Certified correlations of the spin-1 Heisenberg bond-alternating chain with biquadratic exchange

Each cell n ∈ ℤ has spins aₙ and bₙ of length 1 (ħ = 1), and

H = Σₙ [aₙ·bₙ + 1.5 bₙ·aₙ₊₁ + 0.2 (aₙ·bₙ)² + 0.3 (bₙ·aₙ₊₁)²].

Bound the mean of O = (bₙ·aₙ₊₁)², averaged over n, in every ground state, and then other correlations.

Bounds are rounded outwards (lower ones down, upper ones up). Widths come from the printed bounds.

The spectrum of O runs from 1 to 4. A matrix-product state of bond dimension χ = 48 has energy at most U = −2.3688 per cell. A ground state of H is a trial state for H + tΣₙO, so if that operator's energy is at least L(t), then t⟨O⟩ ≥ L(t) − U.

For t = 0.25, that operator is the sum of the translates of

K = a₁·b₁ + 1.5 b₁·a₂ + 0.2 (a₁·b₁)² + 0.55 (b₁·a₂)².

For total spin 1, with a₁ + b₁ of length 0, 1 or 2, the matrix is [[−7/15, 49√3/60, 11√5/60], [49√3/60, −9/20, √15/15], [11√5/60, √15/15, 5/12]]. The sectors of K begin at −1.75 for total spin 0, −1.8782 for 1, (3 − 2√7)/4 ≈ −0.573 for 2 and 3.25 for 3. The lowest is a root of 400λ³ + 200λ² − 963λ + 136. So ⟨O⟩ ≥ (−1.879 + 2.3688)/0.25 ≥ 1.959.

For t = −0.25, take

K = 0.35 a₁·b₁ + 0.65 a₂·b₂ + 1.05 b₁·a₂ + 0.45 b₂·a₃ + 0.05 (a₁·b₁)² + 0.15 (a₂·b₂)² + 0.05 (b₁·a₂)².

The lowest sectors of K begin at −2.865 for total spin 0, −3.073 for 1 and −2.499 for 2. So ⟨O⟩ ≤ (−3.073 + 2.3688)/(−0.25) ≤ 2.817.

Averaged over translations, any state's density matrix on the consecutive sites a₁, b₁, a₂, b₂, a₃, b₃, a₄ (written a₁…a₄) has equal marginals on its first and last five spins. Minimizing the energy over all such matrices, at round values of t picked with hindsight from the optimization below, gives:

t | L(t) | ⟨O⟩
−0.2 | −2.8897 | ≤ 2.605
−0.1 | −2.6223 | ≤ 2.535
−0.05 | −2.4976 | ≤ 2.576
0.05 | −2.2634 | ≥ 2.108
0.1 | −2.1530 | ≥ 2.158
0.2 | −1.9435 | ≥ 2.126

With t optimized for each side (in places only coarsely), and shown rounded, the interval closes as follows. Each row rests on separate certificates, which are not printed. Widths are fractions of the operator's spectral range.

best cluster tried of each length, by L(0) | L(0) | best t found (lower, upper) | ⟨O⟩ | width | time
a₁b₁a₂ | −2.470 | 0.343, −0.343 | 1.974 to 3.272 | 43% | 0.2 s
a₁…b₂ | −2.470 | 0.3123, −0.343 | 1.977 to 3.272 | 43% | 0.06 s
a₁…a₃ | −2.397 | 0.1786, −0.155 | 2.097 to 2.771 | 22% | 0.2 s
a₁…b₃ | −2.397 | 0.179, −0.155 | 2.097 to 2.771 | 22% | 0.3 s
a₁…a₄ | −2.3781 | 0.106, −0.0927 | 2.158 to 2.535 | 13% | 2 s

Without any U, a₁…a₄ allows 1 to 4; with U = −1.49999 (χ = 1), 1.025 to 4; with U = −2.333 (χ = 2), 1.957 to 2.783; with U = −2.349 (χ = 4), 2.027 to 2.692.

The same method bounds other means. The last two columns, from the density matrix that gives L(0) and from the trial state, are uncertified.

operator | spectral range | proved on a₁…a₄ | width | at L(0) | trial state
aₙ·bₙ | 3 | −1.407 to −1.280 | 4.2% | −1.348 | −1.345
bₙ·aₙ₊₁ | 3 | −1.506 to −1.378 | 4.3% | −1.440 | −1.419
(aₙ·bₙ)² | 3 | 2.008 to 2.282 | 9.1% | 2.142 | 2.111
(bₙ·aₙ₊₁)² | 3 | 2.158 to 2.535 | 13% | 2.340 | 2.272
aₙ·aₙ₊₁ | 3 | 0.569 to 0.769 | 6.7% | 0.675 | 0.620
aₙ·bₙ₊₁ | 3 | −0.672 to −0.326 | 12% | −0.502 | −0.393
bₙ·aₙ₊₂ | 3 | −0.668 to −0.308 | 12% | −0.492 | −0.366
aₙ·aₙ₊₂ | 3 | 0.200 to 0.597 | 13% | 0.431 | 0.234
aₙ·bₙ₊₂ | 3 | −0.668 to −0.039 | 21% | −0.492 | −0.159

These averages over n have consequences. The spins aₙ and bₙ are entangled for at least some n, as −1.28 < −1, the limit for separable states. The spins bₙ and aₙ₊₁ are entangled for at least some n, as −1.378 < −1.